Zero-point energy of ¹³⁰Te¹⁶O from local energies

The ³Σ⁻ state of ¹³⁰Te¹⁶O, not rotating and with electron spin ignored, is modelled in cm⁻¹ on the whole line by

H = −3.421 d²/dx² + V, V = 48610y² − 1900y³ + 3000y⁴, y = 1 − e⁻ˣ < 1.

Here x = 1.7(r − 1.829) for a bond length r in Å, and the reduced mass 14.241 u gives the kinetic coefficient K = 3.421. V was fitted to B3LYP/def2-TZVPP energies from 1.64 to 2.13 Å (rms error 2 cm⁻¹ about its unrounded minimum) and made to keep a single well outside that range; the rounded numbers define H.

Enclose the lowest eigenvalue E₀, and test the spectroscopic formulas for ¹³⁰Te¹⁶O against it. All claims are about this model, not about experiment.

Bounds, including any figure marked "at least", are rounded outwards (lower ones down, upper ones up). Slacks and percentages come from the printed numbers.

Expanding, V = 48610(x² − 1.039x³ + 0.7037x⁴ + …). Perturbation theory then gives levels Y₀₀ + ωₑ(v + ½) − ωₑxₑ(v + ½)², with ωₑ = 2√(3.421·48610) = 815.585213, ωₑxₑ = 3.314678 and Dunham's constant Y₀₀ = 0.094745.

A Morse curve D(y − η)² has levels (2v + 1)√(KD)(1 − η) − K(v + ½)². With D = 48326 and η = 5.6×10⁻⁵, V minus that curve is about −0.0001516 + 5.413y + 284y² − 1900y³ + 3000y⁴, which is at least −0.025 (lowest at y = −0.009). So

E₀ ≥ √(3.421·48326)·0.999944 − 3.421/4 − 0.025 ≥ 405.69.

For A = d/dx + W(y), H = K A†A + U with U = V − KW² + K(1 − y)dW/dy, so E₀ ≥ min U. A linear W repeats the Morse comparison. A term wy² in W would cancel the −1900y³ at w ≈ −2.33, and keeps U bounded below for |w| < √(3000/3.421) = 29.6. Take

W = −0.5195 + 119.24y − 2.32y²,
U ≈ 406.997 + 0.03544y − 22.76y² − 7.251y³ + 2982y⁴.

U has minima 406.953 at y = −0.061 and 406.954 at y = 0.062, so E₀ ≥ 406.95. That removes 92% of the Morse bound's slack. It is still 0.11 under the best upper bound below, 407.0580262. In an uncertified grid solution the discarded K⟨A†A⟩ accounts for 7.9×10⁻⁵ cm⁻¹, and the rest is the mean of U above the bound.

From above, take φ = exp(−118.77x − 119.3e⁻ˣ). Integrating by parts, 238.6⟨yⁿ⁺¹⟩ = (1.06 − n)⟨yⁿ⟩ + n⟨yⁿ⁻¹⟩, so ⟨y⟩ = 0.004443, ⟨y²⟩ = 0.00419223200, ⟨y³⟩ = 2.0723×10⁻⁵ and ⟨y⁴⟩ = 5.25419×10⁻⁵. The kinetic energy is 3.421·118.77/2, and

E₀ ≤ ⟨H⟩ ≈ 203.156085 + 203.784397 − 0.039373 + 0.157626, at most 407.05874.

The local energy Hφ/φ ≈ 407.164 + 24.49y − 79.35y² − 1900y³ + 3000y⁴ has variance σ² = 1.8413. Also V ≥ 48300y², which puts E₁ above 1211. Temple's inequality, E₀ ≥ ⟨H⟩ − σ²/(E₁ − ⟨H⟩), then lowers ⟨H⟩ by 1.8413/(1211 − 407.05874) ≈ 0.002290, to E₀ ≥ 407.05644.

Now multiply φ by a polynomial F(y). Any positive ψ gives Barta's bound E₀ ≥ min Hψ/ψ, which is the factorization with W = −ψ′/ψ; a linear program chooses F for it. Temple's bound uses the F of lowest energy (Ritz's). Each slack is the distance below 407.0580262, relative to the anharmonic shift |E₀ − ωₑ/2| = 0.735.

degree ≤ | Barta | slack | Temple | slack | Ritz (upper) | time
0 | 349.50 | 7830% | 407.05644 | 0.22% | 407.05874 | 400 ms
2 | 404.76 | 313% | 407.0564 | 0.22% | 407.05873 | 500 ms
4 | 406.981 | 10% | 407.0580258 | 5.4×10⁻⁵% | 407.0580263 | 600 ms
6 | 407.05768 | 0.047% | 407.0580261 | 1.4×10⁻⁵% | 407.0580262 | 900 ms
8 | 407.058009 | 0.0023% | 407.0580261 | 1.4×10⁻⁵% | 407.0580262 | 1.5 s

Barta's certificate for degree ≤ 4 is F = 1 − 0.0105y + 0.022y² + 0.792y³ + 0.34y⁴. Its local energy dips to 893 at y = −1.597, 406.9825 at y = −0.063 and 406.9819 at y = 0.062, while φ has an rms width of 0.065 in y. Sturm's theorem shows that neither F nor (H − 406.981)(Fφ)/φ has a root with y ≤ 1.

Barta's bound passes Temple's for φ alone at degree 6. For ¹³⁰Te¹⁶O the best enclosure is 407.0580261 ≤ E₀ ≤ 407.0580262 cm⁻¹. Hence ωₑ/2 = 407.793 is too high by at least 0.73, ωₑ/2 − ωₑxₑ/4 = 406.9639 is too low by at least 0.094 and ωₑ/2 − ωₑxₑ/4 + Y₀₀ = 407.058682 is too high by at least 0.00065.

Gaps and ratios use the printed bounds unless stated. Intermediate decimals and uncertified values are each rounded from full precision. The final lower bound is the table's at degree 6, and the worked certificates are lower rungs.